Rydberg blockade on a 15-site patch of the honeycomb lattice, at detuning Δ = 0

15 atoms sit on a triangular grid of spacing 1 (dots are empty):
 .   .   1   .
   .   2   .   3
 4   .   5   6
   7   8   .   9
10   .  11  12
   .  13   .  14
 .   .  15   .
A radius of 1.9 blockades 40 pairs. No such pair may be doubly excited. In units of half the Rabi frequency, H = −Σ σˣᵢ − Δk on the allowed configurations, where k counts excited atoms and Δ = 0. Bound the lowest energy E₀.

Bounds, including those on Hψ/ψ, ⟨k⟩ and the cliques' levels, are rounded outwards (lower ones down, upper ones up). Widths come from the printed bounds.

Keeping the blockade only inside the cliques {1,2}, {3,5,6,9}, {4,7,8,10}, {11,12,13}, {14,15} enlarges the space, which can only lower the energy. Each clique is then a superatom whose drive grows as √size, with lowest level −√4 = −2, −√3 > −1.733 and −√2 > −1.415, so E₀ ≥ −2×2 − 1.733 − 2×1.415 = −8.563.

Off-diagonal elements are ≤ 0, so E₀ ≥ min Hψ/ψ for any ψ > 0 (Barta). The N(k) configurations with k excitations leave at most F(k) atoms free to be excited. Take ψ = 0.58ᵏ. Then Hψ/ψ (last column) is lowest for an excited set that leaves the most free:
k | N | such a set | its free atoms | F | −k/0.58 − 0.58F ≥
0 | 1 | {} | {1…15} | 15 | −8.7
1 | 15 | {1} | {4,6…15} | 11 | −8.11
2 | 65 | {1,4} | {6,9,11…15} | 7 | −7.51
3 | 99 | {1,4,6} | {11,13,14,15} | 4 | −7.5
4 | 48 | {1,6,13,14} | {4,7} | 2 | −8.06
5 | 5 | {1,4,6,13,14} | {} | 0 | −8.63
So this ψ gives E₀ ≥ −8.70. From above, ψ = 0.5ᵏ weights the rows by N×0.25ᵏ ≈ 1, 3.75, 4.06, 1.55, 0.188, 0.00488. The unrounded weights give ⟨k⟩ ≥ 1.638, so E₀ ≤ −(2/0.5)⟨k⟩ ≤ −6.55.

Now let ψ be any function of k. Barta gives E₀ ≥ −7.76 if every ratio r(k) = ψ(k+1)/ψ(k) has F(k)r(k) ≤ 7.76 − k/r(k−1). Rounding each down:
  r(0) = 7.76/15 → 0.517
  r(1) = (7.76 − 1/0.517)/11 → 0.529
  r(2) = (7.76 − 2/0.529)/7 → 0.568
  r(3) = (7.76 − 3/0.568)/4 → 0.619
  r(4) = (7.76 − 4/0.619)/2 → 0.648
and finally 7.76 − 5/0.648 ≈ 0.044 ≥ 0. This is a tridiagonal eigenproblem with squared off-diagonals (k+1)F(k) = 15, 22, 21, 16, 10. Rayleigh's upper bound replaces F(k) by its mean (k+1)N(k+1)/N(k), giving 15, 2²×65/15 ≈ 17.3, 3²×99/65 ≈ 13.7, 4²×48/99 ≈ 7.76, 5²×5/48 ≈ 2.60.

Or each excited atom brings its own factor:
atoms | neighbours | factor | true occupation ≈
1, 15 | 1: {2,3,5} | 0.7 | 0.21
3, 14 | 3: {1,5,6,9} | 0.64 | 0.15
4, 10 | 4: {2,7,8,10} | 0.53 | 0.13
2, 13 | 2: {1,4,5,6,8} | 0.64 | 0.14
7 | 7: {4,5,8,10,11} | 0.53 | 0.16
6, 12 | 6: {2,3,5,8,9,12} | 0.59 | 0.11
9 | 9: {3,5,6,11,12,14} | 0.38 | 0.08
5, 11 | 5: {1,2,3,6,7,8,9,11} | 0.32 | 0.03
8 | 8: {2,4,5,6,7,10,11,12,13} | 0.38 | 0.02
Of the 233 configurations, none is worse than the first of these three:
  {2,3,10,11} excited, none free: −2/0.64 − 1/0.53 − 1/0.32 ≥ −8.137
  {2,3,7,13,14} excited, none free: −4/0.64 − 1/0.53 ≥ −8.137
  {1,4,6,11} excited, none free: −1/0.7 − 1/0.53 − 1/0.59 − 1/0.32 ≥ −8.136
So E₀ ≥ −8.137, against −8.70 with one factor.

Barta's and Rayleigh's bounds, each optimized separately, with parameters counted after symmetry and widths relative to the 6.7502 that driving provably gains:
  ψ(k), from the two tridiagonal eigenvalues (5 parameters): [−7.7556, −6.5886], 17%
  a factor per excited atom (9 parameters): [−8.1317, −6.7039], 21%
  × a function of k (13 parameters): [−7.3919, −6.7197], 10%
  × a factor per free atom (22 parameters): [−6.8648, −6.7480], 1.7%
  × pair factors at distance 2 in the blockade graph (43 parameters): [−6.8092, −6.7490], 0.89%
  eigenvector (all 233 configurations): [−6.7503, −6.7502]

Eigenvectors also give E₀ ≥ −6.3188 at Δ = −0.25 and −7.2276 at 0.25. By concavity in Δ, the ground state's ⟨k⟩ lies between 4(6.7502 − 6.3188) = 1.7256 and 4(7.2276 − 6.7502) = 1.9096.